The transverse-field Ising model on a polyhedron of 5 quadrilaterals and 6 pentagons, at Γ = 1

With Pauli matrices on 16 sites, H = C − Γ Σ Xᵢ and C = Σ J ZᵢZⱼ over 25 bonds:
J = 2 on 1–13, 2–6, 5–8, 9–10, 11–12
J = 1 on 2–3, 3–4, 3–14, 4–5, 4–16, 9–16, 11–15, 13–14, 14–15, 15–16
J = −1 on 1–2, 1–7, 5–6, 6–7, 7–8, 7–10, 7–12, 8–9, 10–11, 12–13
Bound the lowest energy E₀.

Bounds are rounded outwards (lower ones down, upper ones up), and the values g(b) are rounded down before they are summed. Errors come from the printed bounds.

C is least, −22, in 10 configurations, such as {1,2,4,8,9,11,14} down, which frustrates 1–7, 7–8, 10–11, 15–16. So −22 − 16×1 = −38 ≤ E₀ ≤ −22. Give each site half of its bonds' energy, of size at most ½Σ|J|. Xᵢ anticommutes with that, so E₀ ≥ −5×√(1² + 1.5²) − 10×√(1² + 2²) − √(1² + 2.5²) ≥ −34.068. That ignores frustration. Sharing out only 0.55C, and bounding the rest by C's minimum, E₀ ≥ −0.45×22 − 5×√(1² + 0.825²) − 10×√(1² + 1.1²) − √(1² + 1.375²) ≥ −32.949.

No off-diagonal element is positive, so E₀ ≥ min Hψ/ψ over configurations, for any ψ > 0 (Barta). Take ψ = r^(C/2) with r = 0.688. If flipping site i raises C by 2bᵢ, then Hψ/ψ = Σ g(bᵢ) with g(b) = −b/2 − 0.688ᵇ, which is at least −2.655 at b = 5, −2.225 at 4, −1.826 at 3, −1.474 at 2, −1.188 at 1, −1 at 0, −0.954 at −1, −1.113 at −2, −1.571 at −3, −2.464 at −4, −3.988 at −5. The worst configuration at 9 of the 22 values of C:
C | configurations | down spins of the worst | Hψ/ψ
−22 | 10 | {1,2,4,8,9,11,14} | 6g(4) + 3g(3) + 4g(2) + 3g(1) ≥ −28.288
−20 | 40 | {1,2,4,7,8,9,11,14} | 6g(4) + 3g(3) + 3g(2) + 2g(1) + g(0) + g(−1) ≥ −27.58
−18 | 110 | {1,2,4,8,9,14} | 6g(4) + 3g(3) + 2g(2) + 2g(1) + g(0) + g(−1) + g(−2) ≥ −27.219
−12 | 1500 | {1,2,4,7,8,11,14} | 4g(4) + 3g(3) + 4g(2) + g(1) + 2g(−1) + 2g(−4) ≥ −28.298
−8 | 3910 | {1,2,4,7,8,11,12,14} | 3g(4) + 3g(3) + 3g(2) + 2g(1) + g(−1) + 2g(−2) + 2g(−4) ≥ −27.059
−6 | 5410 | {1,2,4,5,8,11,14} | 3g(4) + 2g(3) + 3g(2) + 3g(1) + g(−1) + g(−2) + 3g(−4) ≥ −27.772
0 | 7826 | {2,4,7,9,14} | 3g(3) + 4g(2) + g(1) + 2g(0) + g(−1) + 2g(−2) + 2g(−4) + g(−5) ≥ −26.658
6 | 5330 | {2,4,7,9} | g(3) + 4g(2) + 2g(1) + g(0) + 3g(−2) + 2g(−3) + 2g(−4) + g(−5) ≥ −26.495
20 | 22 | {2,6,7,9,10} | 3g(−1) + 6g(−2) + 3g(−3) + 4g(−4) ≥ −24.109
The other 13 values of C give at least −27.458, so Barta's bound is E₀ ≥ −28.298.

The eigenvector certifies −26.14170 ≤ E₀ ≤ −26.14169. It has mean X ≈ 0.51, and weight ≈ 0.26 on the 10 minima of C. Optimized Barta and Rayleigh bounds, with sizes counted after symmetry, and errors from that upper end relative to the 4.14169 that it gains below −22:
  log ψ ∝ C (1 parameter, 0.1 s): −28.282 (52%) and −25.411 (18%)
  a weight per bond (5 parameters, 0.1 s): −27.908 (43%) and −25.639 (12%)
  + ZᵢZⱼ at distance 2 (14 parameters, 0.5 s): −26.762 (15%) and −26.048 (2.3%)
  + all ZᵢZⱼ (24 parameters, 0.5 s): −26.680 (13%) and −26.068 (1.8%)
  + any function of each bᵢ (30 parameters, 1 s): −26.491 (8.4%) and −26.093 (1.2%)
Minimizing ⟨H⟩ subject only to ⟨O†O⟩ ≥ 0 needs no enumeration. It gives −27.893 (42%; 76 moments) with O spanned by 1 and single Paulis, −27.885 (42%; 194 moments) with bond ZZ too and −27.087 (23%; 1497 moments, 4 s) with all bond strings.

The two simple lower bounds at other fields, each retuned, with wC shared out among the sites and the rest bounded by C's minimum:
Γ | w | anticommutation ≥ | r | Barta ≥ | E₀ ≤
0.25 | 0.15 | −24.74 | 0.491 | −22.79 | −22.23
3 | 1 | −56.74 | 0.85 | −53.57 | −51.33
10 | 1 | −162.85 | 0.951 | −161.69 | −160.99